O(6) quantum rotors on the pyrochlore lattice

Each site of the infinite pyrochlore lattice (corner-sharing tetrahedra) has a unit vector n with 6 components, whose squared angular momentum L² has levels l(l + 4). A site has 6 neighbours.
H = ½ Σ L_i² − (3/2) Σ_⟨ij⟩ n_i·n_j.
Bound the ground-state energy per site, e.

Bounds are rounded outwards (lower ones down, upper ones up). Gaps come from the printed bounds.

Write the coupling as −(9/2)n·γn, where the matrix γ has 1/6 on bonds. Then −1 ≤ γ ≤ 1, and dropping L² gives e ≥ −9/2. Next give each bond the share |γ_ij| of its ends' kinetic energy. Its ground state is rotation invariant, and there it is |γ_ij| times the pendulum L² − 9 cos θ, with cos θ = n_i·n_j, which is tridiagonal on the zonal harmonics C_l, since cos θ C_l = ((l + 4)C_(l+1) + l C_(l−1))/(2l + 4). Its off-diagonal entries are negative, so putting any positive numbers in place of the C_l bounds it by the least ratio of a row's value to its C_l. Successive ratios C_l/C_(l−1) = 0.251, 0.171, 0.16, 1, 1, … give at least −2.259. The shares add up to ½ per site, so e ≥ −1.130.

Completing a square gives L_i² ≥ div F_i − F_i² for any tangent field F_i. For a matrix B = b(γ), let F_i be the part of (Bn)_i tangent to the sphere, and s = n_i·(Bn)_i. Then L_i² ≥ 5(B_ii − s) + s² − (Bn)_i², and s² − 5s ≥ −25/4. What is left of H is a quadratic form in unit vectors, which its extreme eigenvalue bounds, so
e ≥ (5/2) tr b − 25/8 − ½ max(b² + 9γ),
with the trace taken per site and the maximum over −1 ≤ γ ≤ 1. Closed walks give tr γ² = 6/6² = 1/6, tr γ³ = 12/6³ = 1/18, tr γ⁴ = 78/6⁴, tr γ⁵ = 300/6⁵ and tr γ⁶ = 1512/6⁶, while tr γ = 0.
b = 3.14 − 1.43γ has tr b = 3.14 and b² + 9γ = 9.8596 + 0.0196γ + 2.0449γ² ≤ 11.925, so e ≥ −1.238.
b = 3.14 − 1.54γ − 0.64γ² has tr b ≈ 3.03333 and b² + 9γ = 9.8596 − 0.6712γ − 1.6476γ² + 1.9712γ³ + 0.4096γ⁴ ≤ 9.922, so e ≥ −0.503.
b = 3.11 − 1.47γ − 0.54γ² − 0.28γ³ has tr b ≈ 3.00444 and b² + 9γ = 9.6721 − 0.1434γ − 1.1979γ² − 0.154γ³ + 1.1148γ⁴ + 0.3024γ⁵ + 0.0784γ⁶ ≤ 9.677, so e ≥ −0.453.
The spherical model's b = √(9 − 9γ) has tr b ≥ 2.9099 by Gauss quadrature, so e ≥ −0.351, which is the spin-wave energy less 25/8, but for rounding and the error of that quadrature.

From above, independent rotors with |ψ|² = exp(κ cos θ) have ⟨cos θ⟩ = m(κ) = I₃(κ)/I₂(κ) and energy (5/8)κm − (9/2)m². At κ = 2.2, m = 0.3348 and e ≤ −0.044. Let h = 9γn. The Jastrow state |ψ|² = exp(½β Σ n·h) has, by parts, the energy ((5/8)β − ½)⟨n·h⟩. Take β = 0.33. Given the neighbours, n·h has the mean |h|m(β|h|). As m(x)/x falls, |h| ≤ 9, and ⟨h²⟩ ≥ 27/2 by Griffiths' inequality, ⟨n·h⟩ ≥ (3/2)m(2.97) ≥ 0.6364, and e ≤ −0.186. Let |ψ|² be the distribution of the directions of Gaussian vectors, each component with covariance R = (9 + 0.82 − 9γ)^(−1/2). Their correlation ρ ≥ 0.12223 across bonds gives ⟨n_i·n_j⟩ = (75π/256)ρ ₂F₁(½, ½; 4; ρ²) ≥ 0.11260. The kinetic energy is ⅛ of the Fisher information under rotations, which forgetting the lengths can't raise. So it is at most (15/4)(R_ii (R⁻¹)_ii − 1) ≤ 0.27646, and e ≤ 0.27646 − 9/2 × 0.11260 ≤ −0.230.

The table collects the lower bounds, by the degree of b. Gaps to −0.230 are relative to the best trial state's |e|, 0.230.
method | e ≥ | gap | seconds
single bonds | −1.130 | 391% | –
degree 1 | −1.238 | 438% | 0.005
degree 2 | −0.503 | 119% | 0.008
degree 3 | −0.453 | 97% | 0.01
degree 5 | −0.374 | 63% | 0.02
degree 8 | −0.355 | 54% | 0.06
square root | −0.351 | 53% | 0.1
So −0.351 ≤ e ≤ −0.230. Second-order perturbation theory gives −(3 × 9/4)/30 ≈ −0.225, above a trial state. Spin waves give −9/2 + 5/2 × 2.910 ≈ 2.78, above a trial state.

With the coupling scaled, and the better lower bound's gap relative to the size of the upper bound:
factor | e ≥ (bonds) | e ≥ (square root) | e ≤ | state | gap
1/8 | −0.02105 | −0.00435 | −0.00350 | Jastrow | 24%
1/4 | −0.0832 | −0.0180 | −0.0138 | Jastrow | 30%
1/2 | −0.3195 | −0.0763 | −0.0529 | Jastrow | 44%
2 | −3.48 | −1.84 | −1.32 | product | 39%
4 | −9.40 | −6.58 | −5.88 | product | 12%
16 | −52.86 | −46.03 | −44.84 | product | 2.7%